A two-dimensional exciton near a dielectric interface

At the distance d = 0.25 begins a medium with 3 times the permittivity, so v = 1/r − 0.5/√(r² + 0.25). In excitonic units the relative motion in the continuum plane has H = −½∇² + V, with V = −v. Enclose E, the lowest level with angular momentum m = 1.

Bounds are rounded outwards (lower ones down, upper ones up), and coefficients so as to raise the parabola. Gaps and percentages come from the printed numbers.

On radial functions, with measure r dr, H = −½(d²/dr² + (1/r)d/dr) + 0.5/r² + V. Near 0, v ≈ 1/r − 1, and far out v ≈ 0.5/r + 0.0625/r³. Since V ≥ −1/r, the Coulomb level with no nodes, n = 3/2, gives E ≥ −1²/(2·1.5²) = −2/9. V is concave in r², so it lies below the parabola −0.0964 + 0.0005301r² that touches at r = 7.8. Its frequency is ω = √0.0010602, so E ≤ −0.0964 + 2ω ≤ −0.0312.

The positive function ψ = r (r + 0.13)^(−0.1131) exp(−0.33r) has
  Hψ/ψ = V − 0.05445 + 1.8/r − 1.342323/(r + 0.13) − 0.062945805/(r + 0.13)².
Interval arithmetic shows that this exceeds −0.0594 everywhere, so by Barta's theorem E does too.
Some values, each from the unrounded v:
r | r·v | V | parabola | Hψ/ψ
0.2 | 0.814 | −4.07 | −0.0964 | 0.228
0.6 | 0.616 | −1.03 | −0.0962 | −0.0379
1 | 0.553 | −0.553 | −0.0959 | −0.0444
3 | 0.507 | −0.169 | −0.0916 | −0.0587
4 | 0.504 | −0.126 | −0.0879 | −0.0591
6 | 0.502 | −0.0836 | −0.0773 | −0.0587
9 | 0.501 | −0.0556 | −0.0535 | −0.0579
10 | 0.501 | −0.0501 | −0.0434 | −0.0576
30 | 0.500 | −0.0167 | 0.381 | −0.0557

Temple's E ≥ ⟨H⟩ − variance/(ρ − ⟨H⟩) needs a floor ρ under all but one level of m = 1. Counting nodes in a staircase below V gives ρ = −0.0211. The trial φ = r (1 − (143/300)r)exp(−0.19r) has Hφ = r (0.2322 + (51623/6000000)r)exp(−0.19r) + (V + 1/r)φ, so ⟨H⟩ ≈ 0.00690 − 0.03492 = −0.02802, the first term being kinetic, with variance 2.39e-4. Subtracting 2.39e-4/0.00692 gives E ≥ −0.063.

Lehmann's and Ritz's bounds from r (1 + (α − 2/3)r)exp(−αr), with a geometric sequence of α chosen afresh in each row. The moments (uncertified) are Ritz's, and the variance is that of the mixture with the highest Temple bound. Gaps are relative to the binding at the best upper bound.
functions | first α | ratio | ⟨r⟩ | ⟨v⟩ | variance | lower | upper | gap/binding | seconds, given the α
1 | 0.19 | – | 16.7 | 0.0349 | 2.4e-4 | −0.063 | −0.028 | 0.60 | 0.009
2 | 0.54 | 1.2 | 5.61 | 0.122 | 3.8e-4 | −0.0674 | −0.0573 | 0.17 | 0.01
3 | 0.46 | 1.5 | 5.66 | 0.121 | 3.0e-5 | −0.05875 | −0.05795 | 0.014 | 0.02
5 | 0.5 | 1.5 | 5.61 | 0.122 | 4.3e-6 | −0.058024 | −0.057923 | 0.0017 | 0.02
8 | 0.4 | 1.3 | 5.73 | 0.120 | 2.2e-7 | −0.0579926 | −0.0579894 | 5.5e-5 | 0.03
12 | 0.3 | 1.3 | 5.73 | 0.120 | 2.1e-9 | −0.0579896279 | −0.0579896192 | 1.5e-7 | 0.04

So −0.0579896279 ≤ E ≤ −0.0579896192. Half of the variance comes from r < 3.9 with one function, and from r < 19 with 12. Relative to the binding energy, the earlier lower bounds fall short of the best upper one by 283% (Coulomb) and 2.4% (Barta).

Some low levels:
m, level | parabola | lower | upper
0, 1 | −0.1335 | −1.276047 | −1.276046
1, 1 | −0.0312 | −0.057990 | −0.057989
0, 2 | −0.01389 | −0.073165 | −0.073164
2, 1 | −0.01389 | −0.020067 | −0.020066
1, 2 | −0.00781 | −0.020503 | −0.020502
0, 3 | −0.00498 | −0.023465 | −0.023463
So 2p lies at least 0.0151 above 2s, with which 1/r makes it degenerate. The first two s levels' upper bounds give binding energies in the ratio 17, against 9 for 1/r.